Vibrational levels v = 0 to 4 of ⁹Be²⁸Si⁻

The ⁴Σ⁻ state of ⁹Be²⁸Si⁻, not rotating and with electron spin ignored, is modelled in cm⁻¹ on the whole line by

H = −5.564 d²/dx² + V, V = 13130y² + 200y³ − 1100y⁴ − 800y⁵ + 600y⁶, y = 1 − e⁻ˣ < 1.

Here x = 1.5(r − 2.166) for a bond length r in Å, and the reduced mass 6.8164 u gives the kinetic coefficient K = 5.564. V was fitted to B3LYP/def2-TZVPPD energies from 1.85 to 2.80 Å (rms error 2 cm⁻¹ about its unrounded minimum) and made to keep a single well outside that range; the rounded numbers define H.

Enclose the eigenvalues E₀ < … < E₄. Could a single Morse curve have these 5 levels? All claims are about this model, not about experiment.

Bounds, including derived ones and any figure marked "at least", are rounded outwards (lower ones down, upper ones up). Unless stated otherwise, widths and differences come from the printed numbers.

A lower bound on E₄ from a trial function needs one on E₅ first. The Morse curve M = 12030y² lies under V, since V − M ≈ 1100y² + 200y³ − 1100y⁴ − 800y⁵ + 600y⁶ is never negative for y ≤ 1 (Sturm's theorem). Its levels, 517.4357(v + ½) − 5.564(v + ½)², are lower bounds by the min–max principle: E₀ ≥ 257.3, E₁ ≥ 763.6, E₂ ≥ 1258.8, E₃ ≥ 1742.8, E₄ ≥ 2215.7 and E₅ ≥ 2677.5.

As trial functions take φ_v = exp(−(47.78 − v)x − 48.26e⁻ˣ) L_v^(95.56 − 2v)(96.52e⁻ˣ), with L a Laguerre polynomial. They are the eigenfunctions of a Morse curve close to 12959(y + 0.000414)², and their mean energies ε and variances σ² are rational. Kato's inequalities, ε − σ²/(β − ε) ≤ E_v ≤ ε + σ²/(ε − α) for E_(v−1) ≤ α < ε < β ≤ E_(v+1), pass each level's best bound so far to its neighbour. Going down, the first step is 2308.16828 − 16.176/(2677.5 − 2308.16828) for E₄. Going up from E₀ ≤ 268.5859, the first step is 796.91283 + 4.239/528.32693 for E₁.

v | ε | σ² | lower | upper
0 | 268.58586 | 2.979 | 268.5802 | 268.5859
1 | 796.91283 | 4.239 | 796.9046 | 796.9209
2 | 1312.95172 | 6.9221 | 1312.9379 | 1312.9652
3 | 1816.70288 | 9.1597 | 1816.6842 | 1816.7211
4 | 2308.16828 | 16.176 | 2308.1244 | 2308.2012

Lehmann's method uses all functions at once: if (H − λ)(H − 2677.5) is negative on a j-dimensional space, at least j levels lie between λ and 2677.5, and as at most 5 lie below that, E_(5−j) > λ. Take exp(−(43.78 + k)x − 48.26e⁻ˣ) for k = 0, …, N − 1, which span φ₀ to φ₄ at N = 5. With Ritz values from above, the widths, in parts per million of the fundamental (528.3 cm⁻¹), are as follows. The first row is the table above, and the others are taken before rounding. Only the first row's time includes optimizing the exponents.

functions | E₀ | E₁ | E₂ | E₃ | E₄ | time
one each | 11 | 31 | 52 | 70 | 150 | 600 ms
N = 5 | 0.10 | 1.1 | 4.7 | 14 | 76 | 7 ms
N = 9 | <0.001 | <0.001 | 0.0024 | 0.11 | 21 | 10 ms
N = 13 | <0.001 | <0.001 | <0.001 | <0.001 | 0.0064 | 20 ms

Combining the same 5 functions divides the width by 110 for E₀, and by 2.0 for E₄. To these digits no ε falls below its level, though only that of φ₀ is an upper bound in general. The best of these enclosures for ⁹Be²⁸Si⁻, rounded outwards, are:

v | E_v | E_v − 2E_(v−1) + E_(v−2)
0 | [268.58311, 268.58312] | –
1 | [796.90958, 796.90959] | –
2 | [1312.95127, 1312.95128] | [−12.28480, −12.28476]
3 | [1816.70268, 1816.70269] | [−12.29030, −12.29026]
4 | [2308.15803, 2308.15805] | [−12.29608, −12.29603]

A Morse spectrum has equal second differences, so these levels are not one. Extrapolating it from the lowest three gives 6E₂ − 8E₁ + 3E₀ for v = 4. That lies in [2308.18023, 2308.18040], and is too high by at least 0.022 cm⁻¹.

Gaps and ratios use the printed bounds unless stated. Intermediate decimals and uncertified values are each rounded from full precision.